Density-matrix bounds for HPF⁺ as the P–F bond stretches, (6e, 5o)

The model geometry is Cs, with these bond lengths in Å: P–F 1.55; P–H 1.44. Angle: H–P–F 97°. From there P–F is set to r = 1.3, 1.55, 1.9, 2.2, 2.6 and 3.1 Å, the pieces moving rigidly. At each point H is the Coulomb Hamiltonian of 6 electrons in the 5 natural orbitals of a ¹A′ CASSCF/cc-pVDZ solution, with 9 inner orbitals (8 a′, 1 a″) kept full. This finite model is defined by its integrals in double precision, and its lower bounds say nothing about the continuum.

Orbitals at 1.55 Å (Cs labels; main atomic weights; outer means beyond the valence shells):
1 (a′): on P; P 3s 79%, P 3p 12%
2 (a′): σ(P–F); F 2p 76%, P 3p 19%
3 (a″): F 2pπ
4 (a″): partly outer
5 (a′): σ*(P–F); P 3p 46%, F 2p 14%, non-valence 27%

E(r) is H's lowest singlet eigenvalue, in millihartree (mEh) from −440.405 hartree. The correlation energy will mean its depth below the restricted Hartree–Fock solution of H that is reached from Φ, the closed-shell determinant of these orbitals with most weight in that state. How do the lower bounds hold up along this path, and do MP2 or coupled cluster fall below them?

Energy bounds are rounded outwards (lower ones down, upper ones up), and MP2, CCSD and CCSD(T) energies towards E. The bounds' gaps, and the percentages that follow, come from the printed numbers.

⟨H⟩ is linear in the one- and two-electron density matrices (the moments), so its minimum under conditions that every state obeys is a lower bound, here certified in interval arithmetic. The minimizing moments are called the optimum. With annihilators a, occupations n = a†a and their total N, ⟨B†B⟩ ≥ 0 for any linear combination B of monomials aa (D), a†a† (Q) or a†a (G). For aaa (T1) or a†aa (T2), the three-electron terms cancel in ⟨B†B + BB†⟩ ≥ 0. The moments are spin-invariant, and obey the sum rules ⟨X(N − 6)⟩ = ⟨XS_z⟩ = 0 for X = 1 or a†a.

Full CI gives the trial state Ψ (¹A′), which is numerically exact, so the gaps below are the lower bounds' own slack.
r | natural occupations | weight of Φ | correlation energy | E ≤
1.3 Å | 2.00 1.99 1.98 0.02 0.01 | 0.98 | 51.8 | 30.196
1.55 Å | 2.00 1.97 1.97 0.03 0.03 | 0.97 | 65.8 | −66.585
1.9 Å | 1.99 1.95 1.94 0.07 0.05 | 0.94 | 87.7 | −20.616
2.2 Å | 1.97 1.90 1.82 0.18 0.12 | 0.85 | 109 | 35.576
2.6 Å | 1.97 1.74 1.61 0.40 0.28 | 0.60 | 155 | 76.030
3.1 Å | 2.00 1.94 1.04 0.96 0.06 | 0.51 | 273 | 82.532

Lower bounds, with each gap as a share of the correlation energy:
r | DQ | DQG | DQG+T1 | DQG+T1+T2
1.3 Å | −83.2 (219%) | 29.305 (1.7%) | 29.766 (0.83%) | 30.168 (0.054%)
1.55 Å | −224.3 (240%) | −68.220 (2.5%) | −67.549 (1.5%) | −66.757 (0.26%)
1.9 Å | −245 (256%) | −24.88 (4.9%) | −23.35 (3.1%) | −21.090 (0.54%)
2.2 Å | −272 (282%) | 29.12 (5.9%) | 31.51 (3.7%) | 35.009 (0.52%)
2.6 Å | −323 (257%) | 70.75 (3.4%) | 72.53 (2.3%) | 75.690 (0.22%)
3.1 Å | −246 (120%) | 81.044 (0.55%) | 82.480 (0.019%) | 82.526 (0.0022%)
mean seconds | 0.02 | 0.04 | 0.06 | 0.2

Next is the DQG optimum, uncertified. An eigenvalue is the least value of a condition's mean square over B with coefficients of norm 1 (– if above −10⁻⁵).
r | DQG gap | largest difference from Ψ's occupations | T1 eigenvalue | T2 eigenvalue | gap closed by T1
1.3 Å | 0.891 | 0.0008 | −0.00033 | −0.00060 | 52%
1.55 Å | 1.635 | 0.0018 | −0.0011 | −0.0016 | 41%
1.9 Å | 4.264 | 0.0080 | −0.0038 | −0.0062 | 36%
2.2 Å | 6.456 | 0.027 | −0.012 | −0.018 | 37%
2.6 Å | 5.28 | 0.078 | −0.016 | −0.024 | 34%
3.1 Å | 1.488 | 0.0078 | −0.017 | −0.023 | 97%

At 1.55 Å, Ψ has the leading weights |22200⟩ 0.972, |21111⟩ 0.012, |22020⟩ 0.0077 (digits are occupations of that point's natural orbitals, in order). The DQG optimum violates T2, for example on orbitals 2 [σ(P–F)], 3 [F 2pπ], 4 [partly outer] and 5 [σ*(P–F)]. Take B₁ = a†₅↓a₄↓a₄↑ and B₂ = a†₂↓a₄↓a₃↑ (braces are anticommutators).
rounded mean of | Ψ | DQG
{B₁†, B₁} = n₄↑n₄↓(1−n₅↓) + (1−n₄↑)(1−n₄↓)n₅↓ = n₅↓ + n₄↑n₄↓ − n₄↑n₅↓ − n₄↓n₅↓ | 0.01501 | 0.01457
{B₂†, B₂} = (1−n₂↓)n₃↑n₄↓ + n₂↓(1−n₃↑)(1−n₄↓) | 0.00464 | 0.00402
{B₁†, B₂} = [n₄↓ + (1−n₄↓)]a†₂↓a†₄↑a₅↓a₃↑ = a†₂↓a†₄↑a₅↓a₃↑ | −0.00778 | −0.00807
In the last column the cross term's size exceeds the Cauchy–Schwarz limit √(0.01457×0.00402) = 0.00765. For B = B₁ + 2B₂, ⟨B†B + BB†⟩ = 0.01457 + 4×0.00402 − 4×0.00807 = −0.00163, against 0.00245 in Ψ. Alone, this 2×2 block gives E ≥ −68.201, closing 1.2% of the gap.

That optimum also violates T1, for example on orbitals 1 [on P], 2 [σ(P–F)], 3 [F 2pπ], 4 [partly outer] and 5 [σ*(P–F)]. Take B₁ = a₅↑a₁↓a₁↑, B₂ = a₄↓a₃↑a₂↑ and B₃ = a₅↑a₂↓a₂↑, with {B₁†, B₂} = 0.
rounded mean of | Ψ | DQG
{B₁†, B₁} = n₁↑n₁↓n₅↑ + (1−n₁↑)(1−n₁↓)(1−n₅↑) = 1 − n₁↑ − n₁↓ − n₅↑ + n₁↑n₁↓ + n₁↑n₅↑ + n₁↓n₅↑ | 0.01323 | 0.01352
{B₂†, B₂} = n₂↑n₃↑n₄↓ + (1−n₂↑)(1−n₃↑)(1−n₄↓) | 0.00469 | 0.00423
{B₃†, B₃} = n₂↑n₂↓n₅↑ + (1−n₂↑)(1−n₂↓)(1−n₅↑) | 0.00059 | 0.00022
{B₁†, B₃} = [n₅↑ + (1−n₅↑)]a†₁↑a†₁↓a₂↓a₂↑ = a†₁↑a†₁↓a₂↓a₂↑ | 0.00132 | 0.00180
{B₂†, B₃} = [n₂↑ + (1−n₂↑)]a†₃↑a†₄↓a₅↑a₂↓ = a†₃↑a†₄↓a₅↑a₂↓ | 0.00102 | 0.00116
For B = B₁ + B₂ − 5B₃, the last column gives ⟨B†B + BB†⟩ = 0.01352 + 0.00423 + 25×0.00022 − 10×0.00180 − 10×0.00116 = −0.00635, against 0.00927 in Ψ. Alone, this 3×3 block gives E ≥ −68.205, closing 0.9% of the gap.

At 2.2 Å, where the DQG gap is largest in mEh, Ψ has the leading weights |22200⟩ 0.852, |21111⟩ 0.055, |22020⟩ 0.045. The DQG optimum violates T2, for example on orbitals 3 [σ(P–F)], 4 [σ*(P–F)] and 5 [P 3pπ]. For B = a†₅↓a₄↑a₃↑, {B†, B} = n₃↑n₄↑(1−n₅↓) + (1−n₃↑)(1−n₄↑)n₅↓ = n₅↓ + n₃↑n₄↑ − n₃↑n₅↓ − n₄↑n₅↓ has the mean 0.003 in Ψ, but −0.004 in that optimum. Alone, this inequality gives E ≥ 29.16, closing 0.6% of the gap.

That optimum also violates T1, for example on orbitals 1 [on P], 2 [F 2pπ] and 5 [P 3pπ]. Take B₁ = a₂↑a₁↓a₁↑ and B₂ = a₅↓a₅↑a₂↑.
rounded mean of | Ψ | DQG
{B₁†, B₁} = n₁↑n₁↓n₂↑ + (1−n₁↑)(1−n₁↓)(1−n₂↑) = 1 − n₁↑ − n₁↓ − n₂↑ + n₁↑n₁↓ + n₁↑n₂↑ + n₁↓n₂↑ | 0.937 | 0.931
{B₂†, B₂} = n₂↑n₅↑n₅↓ + (1−n₂↑)(1−n₅↑)(1−n₅↓) | 0.010 | 0.008
{B₁†, B₂} = [n₂↑ + (1−n₂↑)]a†₁↑a†₁↓a₅↓a₅↑ = a†₁↑a†₁↓a₅↓a₅↑ | −0.091 | −0.099
In the last column the cross term's size exceeds the Cauchy–Schwarz limit √(0.931×0.008) = 0.086. For B = B₁ + 8B₂, ⟨B†B + BB†⟩ = 0.931 + 64×0.008 − 16×0.099 = −0.141, against 0.121 in Ψ. Alone, this 2×2 block gives E ≥ 29.14, closing 0.3% of the gap.

At 3.1 Å, Ψ has the leading weights |22200⟩ 0.508, |22020⟩ 0.464, |20202⟩ 0.014. The DQG optimum violates T1, for example on orbitals 2 [on P], 3 [π(P–F)], 4 [π*(P–F)] and 5 [P 3p]. Take B₁ = a₅↑a₃↑a₂↓ and B₂ = a₅↑a₄↑a₂↓.
rounded mean of | Ψ | DQG
{B₁†, B₁} = n₂↓n₃↑n₅↑ + (1−n₂↓)(1−n₃↑)(1−n₅↑) = 1 − n₂↓ − n₃↑ − n₅↑ + n₂↓n₃↑ + n₂↓n₅↑ + n₃↑n₅↑ | 0.000 | 0.001
{B₂†, B₂} = n₂↓n₄↑n₅↑ + (1−n₂↓)(1−n₄↑)(1−n₅↑) | 0.000 | 0.000
{B₁†, B₂} = [n₂↓n₅↑ − (1−n₂↓)(1−n₅↑)]a†₃↑a₄↑ = −(1 − n₂↓ − n₅↑)a†₃↑a₄↑ | 0.000 | 0.010
In the last column B₂ has a mean square of about zero, which by Cauchy–Schwarz leaves no room for such a cross term. For B = B₁ − B₂, ⟨B†B + BB†⟩ = 0.001 + 0.000 − 2×0.010 = −0.019, against 0.000 in Ψ. Alone, this 2×2 block, the better of two tried, gives E ≥ 82.267, closing 82% of the gap.

MP2, CCSD (iterated from the CISD amplitudes) and CCSD(T) are floating-point values for the same H, on the restricted Hartree–Fock solution that Φ relaxes to. A value below a lower bound is marked with the first rung that shows it. Unmarked values lie above E.
r | HOMO–LUMO gap (hartree) | MP2 | CCSD | CCSD(T)
1.3 Å | 1.39 | 37.3 | 30.46 | 30.278
1.55 Å | 1.14 | −58.1 | −65.70 | −66.38
1.9 Å | 0.82 | −7.8 | −16.1 | −20.08
2.2 Å | 0.45 | 78.4 | 49.1 | 42.9
2.6 Å | 0.33 | 146.0 | 84.3 | 83.7
3.1 Å | 0.18 | 139.0 | 82.598 | 82.13 < DQG+T1
CCSD(T) is below this H's exact energy at 3.1 Å, by at least 82.526 − 82.13 = 0.396 mEh (0.15% of the correlation energy).

One point's lower bound and another's upper bound enclose E(3.1 Å) − E(1.55 Å), which the trial energies put at 149.117.
conditions | at least | at most | width over that
DQG | 81.044 − (−66.585) = 147.629 | 82.532 − (−68.220) = 150.752 | 2.1%
DQG+T1 | 82.480 − (−66.585) = 149.065 | 82.532 − (−67.549) = 150.081 | 0.68%
DQG+T1+T2 | 82.526 − (−66.585) = 149.111 | 82.532 − (−66.757) = 149.289 | 0.12%
DQG proves that 1.55 Å is the lowest of these points in this orbital space, whereas DQ cannot rule out 1.3 Å, 1.9 Å, 2.2 Å, 2.6 Å or 3.1 Å.